Building the Kantorovich potential of five electrons on 10 sites of a square lattice

A finite lattice model has five electrons, at most two per site. The sites are A (0,0), B (0,1), C (1,1), D (0,2), E (1,2), F (2,2), G (0,3), H (1,3), J (2,3), K (0,4):

  A
  B C
  D E F
  G H J
  K

The Coulomb pair energy 60/r is rounded to w = 60, 42, 30, 27, 21, 20, 19, 17, 15 at squared distances r² = 1, 2, 4, 5, 8, 9, 10, 13, 16. A pair on one site has w = 90. The mean occupations are ρ = A 0.2, B 0.6, C 0.6, D 0.6, E 0.8, F 0.4, G 0.6, H 0.6, J 0.4, K 0.2. A plan is a mixture of configurations (lists of occupied sites) with these means, and V is the least mean repulsion of any plan. No quantum state with these occupations has less.

The pair energies are
   A  B  C  D  E  F  G  H  J  K
A 90 60 42 30 27 21 20 19 17 15
B    90 60 60 42 27 30 27 21 20
C       90 42 60 42 27 30 27 19
D          90 60 30 60 42 27 30
E             90 60 42 60 42 27
F                90 27 42 60 21
G                   90 60 30 60
H                      90 60 42
J                         90 27
K                            90

Given any potential u on the sites, call a configuration's repulsion minus its sum of u its net energy. If c is the lowest of the 1452 net energies, averaging gives V ≥ c + Σ u_i ρ_i. Start from the potential of ρ less the one unit of charge nearest the site (its own first), rounded: u = A 98, B 151, C 159, D 181, E 198, F 145, G 155, H 172, J 129, K 102. The lowest is CDFHK, with c = 340 − 159 − 181 − 145 − 172 − 102 = −419, so V ≥ −419 + 798.8 = 379.8.

If every lowest configuration has at most k electrons in a set S, but ρ(S) > k, raising u on S by δ gains δ(ρ(S) − k), until a fuller configuration ties. Each step scans many sets for an S with a large gain. It lists the configurations that are lowest, then one that ties with them soonest and its present net energy.
1. S = BDG has ρ = 1.8 but gets 1 from CDFHK. BCEGJ has 2 there, at 381 − 151 − 159 − 198 − 155 − 129 = −411, so δ = 8. Now u = (98, 159, 159, 189, 198, 145, 163, 172, 129, 102), c = −427, V ≥ 386.2.
2. S = ABCDEGHK has ρ = 4.2 but gets 4 from BCEGJ, CDFHK. BCEGH has 5 there, at 438 − 159 − 159 − 198 − 163 − 172 = −413, so δ = 14. Now u = (112, 173, 173, 203, 212, 145, 177, 186, 129, 116), c = −483, V ≥ 389.
3. S = DE has ρ = 1.4 but gets 1 from BCEGH, BCEGJ, CDFHK. BDEGJ has 2 there, at 414 − 173 − 203 − 212 − 177 − 129 = −480, so δ = 3. Now u = (112, 173, 173, 206, 215, 145, 177, 186, 129, 116), c = −486, V ≥ 390.2.
4. S = A has ρ = 0.2 but gets none from BCEGH, BCEGJ, BDEGJ, BDEHK, BEEGJ, CDFHK. ADEGJ has 1 there, at 355 − 112 − 206 − 215 − 177 − 129 = −484, so δ = 2. Now u = (114, 173, 173, 206, 215, 145, 177, 186, 129, 116), c = −486, V ≥ 390.6.
5. S = ABCDEF has ρ = 3.2 but gets 3 from ADEGJ, BCEGH, BCEGJ, BDEGJ, BDEHK, BEEGJ, CDFHK. ACDFH has 4 there, at 340 − 114 − 173 − 206 − 145 − 186 = −484, so δ = 2. Now u = (116, 175, 175, 208, 217, 147, 177, 186, 129, 116), c = −492, V ≥ 391.

The lowest configurations can now be mixed into ρ, and such a plan attains the bound:
probability | configuration | repulsion | sum of u
0.2 | ACDFH | 42 + 30 + 21 + 19 + 42 + 42 + 30 + 30 + 42 + 42 = 340 | 832
0.2 | BCEGH | 60 + 42 + 30 + 27 + 60 + 27 + 30 + 42 + 60 + 60 = 438 | 930
0.2 | BDEGJ | 60 + 42 + 30 + 21 + 60 + 60 + 27 + 42 + 42 + 30 = 414 | 906
0.2 | BEEGJ | 42 + 42 + 30 + 21 + 90 + 42 + 42 + 42 + 42 + 30 = 423 | 915
0.2 | CDFHK | 42 + 42 + 30 + 19 + 30 + 42 + 30 + 42 + 21 + 42 = 340 | 832
Hence V = 0.2·340 + 0.2·438 + 0.2·414 + 0.2·423 + 0.2·340 = 391, which is 200.52 below the mean field, ½Σ_ij w_ij ρ_i ρ_j = 591.52. Relative to that 200.52, the gap was 5.6% initially, 2.4% after step 1, 0.40% after step 3 and 0.20% after step 4.